Whole electrons as constraints: HMgCl as the Mg–Cl bond stretches, (8e, 8o)

The model geometry is linear, with these bond lengths in Å: Mg–Cl 2.21; Mg–H 1.69. From there Mg–Cl is set to r = 2.21, 4.4, 5.5 and 7.1 Å, the pieces moving rigidly. At each point H is the Coulomb Hamiltonian of 8 electrons in the 8 active orbitals of a ¹A₁ CASSCF/def2-SVP solution, with 11 inner orbitals (7 a₁, 2 b₁, 2 b₂) kept full. This finite model is defined by its integrals in double precision, and its lower bounds say nothing about the continuum.

The active orbitals are rotated to diagonalize their Löwdin population on one side of the bond, A (Mg and H), assigned to A if that exceeds ½, and made natural within each side. At 7.1 Å, A has orbitals 1, 2 and 3 of these (C2v labels), where outer means beyond the valence shells:
1 (a₁): σ(Mg–H); H 1s 66%, Mg 3s 29%
2 (a₁): σ on Mg; Mg 3s 58%, Mg 3p 28%
3 (a₁): σ*(Mg–H); Mg 3p 64%, H 1s 19%
4 (b₁): Cl 3pπ
5 (b₂): Cl 3pπ
6 (a₁): Cl 3pσ
7 (b₁): outer Cl dπ
8 (b₂): outer Cl dπ

E(r) is H's lowest singlet eigenvalue, in millihartree (mEh) from −659.602 hartree, and the stretching energy is E(7.1 Å) − E(2.21 Å). Do the density-matrix lower bounds share out fractions of an electron, and what does it buy to forbid that?

Energy bounds are rounded outwards (lower ones down, upper ones up). The gaps and percentages that follow come from the printed numbers.

⟨H⟩ is linear in the one- and two-electron density matrices (the moments), so its minimum under conditions that every state obeys is a lower bound, here certified in interval arithmetic. The minimizing moments are called the optimum. With annihilators a, occupations n = a†a and their total N, ⟨B†B⟩ ≥ 0 for any linear combination B of monomials aa (D), a†a† (Q) or a†a (G). For aaa (T1) or a†aa (T2), the three-electron terms cancel in ⟨B†B + BB†⟩ ≥ 0. The moments are spin-invariant, and obey the sum rules ⟨X(N − 8)⟩ = ⟨XS_z⟩ = 0 for X = 1 or a†a.

A count K, meaning a sum of occupations with integer coefficients, has integer eigenvalues, so ⟨(K − j)(K − j − 1)⟩ ≥ 0 for every whole j. This cut is linear in the moments. It says that if ⟨K⟩ has the fractional part f, then K's variance is at least f(1 − f), where G only asks for 0.

Full CI gives a numerically exact trial state Ψ, and a stretching energy of 181.526 mEh. Each lower bound below is followed by its gap to the trial energy, as a share of that. N_A counts the active electrons on A, and is listed by its mean and variance (rounded and uncertified). A ! marks a variance that no state could have.
r | E ≤ | N_A in Ψ | E ≥ by DQG | its N_A | E ≥ by DQG+T1+T2 | its N_A
2.21 Å | 0.296 | 2.019, 0.021 | −3.86 (2.3%) | 2.020, 0.021 | 0.243 (0.029%) | 2.019, 0.021
4.4 Å | 172.399 | 2.521, 0.325 | 166.99 (3.0%) | 2.525, 0.320 | 172.353 (0.025%) | 2.522, 0.325
5.5 Å | 180.692 | 2.993, 0.009 | 173.54 (3.9%) | 2.910, 0.018 ! | 180.649 (0.024%) | 2.992, 0.009
7.1 Å | 181.822 | 3.000, 0.000 | 175.02 (3.7%) | 2.924, 0.007 ! | 181.790 (0.018%) | 3.000, 0.000
So at 7.1 Å, DQG shares the charge between the sides as no state or mixture of states could. (A's number of orbitals is 3 at 7.1 Å but 2 at 2.21 Å, which shifts N_A between rows by itself.)

At 7.1 Å, Ψ has the leading weights |21022100⟩ 0.977, |01222100⟩ 0.0097, |02122100⟩ 0.0031, |11122100⟩ 0.0026 (digits are occupations), and the mean occupations 1.97, 1.00, 0.03, 1.99, 1.99, 1.00, 0.01, 0.01. The DQG optimum has 1.95, 0.94, 0.03, 1.92, 1.92, 1.21, 0.01, 0.01. A search over coefficients 0 and ±1 now adds, at first one at a time, cuts that are violated by over 0.001 (n with no arrow counts both spins). Each line describes the optimum under the cuts above it, only the first few are shown, and a sum marked ≈ was taken before rounding. From DQG, each line's cut is the best of up to six tried, except an opening one for N_A.

From DQG, where E ≥ 175.02:
K = N_A = n₁ + n₂ + n₃ has the mean 1.945 + 0.945 + 0.034 ≈ 2.924 and, from its terms' variances and covariances, the variance 0.094 + 0.054 + 0.059 + 2(−0.037 − 0.062 − 0.002) ≈ 0.007, below 0.924×0.076 = 0.070 (in Ψ, 3.000 and 0.000). Imposing ⟨(K − 2)(K − 3)⟩ ≥ 0 gives E ≥ 178.96, with 58% of the gap closed.
K = n₁↑ + n₂↑ + n₃↑ + n₆↑ + n₇↓ + n₈↓ − n₆↓ − n₇↑ − n₈↑ has the mean 1.500 and the variance 0.237, below 0.500×0.500 = 0.250 (in Ψ, 1.500 and 0.253). Imposing ⟨(K − 1)(K − 2)⟩ ≥ 0 gives E ≥ 179.53, with 66% of the gap closed so far.
K = n₁ + n₂ + n₃ − n₆ − n₇↓ − n₈↓ has the mean 1.846 and the variance 0.095, below 0.846×0.154 = 0.130 (in Ψ, 1.994 and 0.007). Imposing ⟨(K − 1)(K − 2)⟩ ≥ 0 gives E ≥ 179.844, with 71% of the gap closed so far.
K = n₁↑ + n₃ + n₆ − n₂ has the mean 1.129 and the variance 0.091, below 0.129×0.871 = 0.112 (in Ψ, 1.011 and 0.023). Imposing ⟨(K − 1)(K − 2)⟩ ≥ 0 gains next to nothing.
K = n₁↑ + n₂↑ + n₃↑ has the mean 1.4997 and the variance 0.2448, below 0.4997×0.5003 = 0.2500 (in Ψ, 1.5000 and 0.2500). Imposing ⟨(K − 1)(K − 2)⟩ ≥ 0 gives E ≥ 179.950, with 72% of the gap closed so far.

At 4.4 Å, the orbitals are 1 [σ(Mg–H), a₁], 2 [σ on Mg, a₁], 3 [σ*(Mg–H), a₁], 4 [Cl 3pπ, b₁], 5 [Cl 3pπ, b₂], 6 [Cl 3pσ, a₁], 7 [outer Cl dπ, b₁] and 8 [outer Cl dπ, b₂], with the first 3 on A. Ψ has the leading weights |20022200⟩ 0.497, |21022100⟩ 0.432, |22022000⟩ 0.034, |00222200⟩ 0.0093, and the mean occupations 1.95, 0.53, 0.04, 1.99, 1.99, 1.48, 0.01, 0.01. The DQG optimum has 1.95, 0.53, 0.04, 1.99, 1.99, 1.48, 0.01, 0.01.

From DQG, where E ≥ 166.99:
K = n₁↑ + n₂ + n₃↑ + n₆ − n₄↓ − n₅ − n₈↑ has the mean 0.0166 and the variance 0.0097, below 0.0166×0.9834 = 0.0163 (in Ψ, 0.0075 and 0.0257). Imposing ⟨K(K − 1)⟩ ≥ 0 gives E ≥ 167.03, with 0.7% of the gap closed.
K = n₁ + n₂ + n₃ + n₆↓ has the mean 3.2634 and the variance 0.1911, below 0.2634×0.7366 = 0.1940 (in Ψ, 3.2596 and 0.1959). Imposing ⟨(K − 3)(K − 4)⟩ ≥ 0 gives E ≥ 167.23, with 4.4% of the gap closed so far.
K = n₁↑ + n₄ + n₅ + n₇↓ + n₈ has the mean 4.9688 and the variance 0.0266, below 0.9688×0.0312 = 0.0302 (in Ψ, 4.9743 and 0.0318). Imposing ⟨(K − 4)(K − 5)⟩ ≥ 0 gains next to nothing.
K = n₁↑ + n₄ + n₇ − n₈↑ has the mean 2.9699 and the variance 0.0253, below 0.9699×0.0301 = 0.0292 (in Ψ, 2.9731 and 0.0314). Imposing ⟨(K − 2)(K − 3)⟩ ≥ 0 gains next to nothing.
K = n₄↑ + n₇↑ − n₇↓ has the mean 0.9940 and the variance 0.0046, below 0.9940×0.0060 = 0.0060 (in Ψ, 0.9958 and 0.0044). Imposing ⟨K(K − 1)⟩ ≥ 0 gives E ≥ 167.36, with 6.8% of the gap closed so far.

The lower bounds after up to 101 such cuts each (at most 12 a round), with the share of each gap that the cut for N_A alone closes, and that all of them close (– if the search found none violated by over 0.001 at the start, or there was no gap):
r | DQG and cuts | N_A alone | all cuts | DQG+T1+T2 and cuts | N_A alone | all cuts
2.21 Å | −3.56 (2.1%) | – | 7.2% | 0.243 (0.029%) | – | –
4.4 Å | 167.65 (2.6%) | – | 12% | 172.353 (0.025%) | – | –
5.5 Å | 179.045 (0.91%) | 51% (E ≥ 177.16) | 77% | 180.649 (0.024%) | – | –
7.1 Å | 180.773 (0.58%) | 58% (E ≥ 178.96) | 85% | 181.790 (0.018%) | – | –

At 7.1 Å, DQG with cuts (6.7 s, the whole search included) is still looser than DQG+T1+T2 without (2.2 s). In this orbital space the stretching energy is at least 175.02 − 0.296 = 174.724 mEh by DQG, and at least 181.790 − 0.296 = 181.494 by DQG+T1+T2.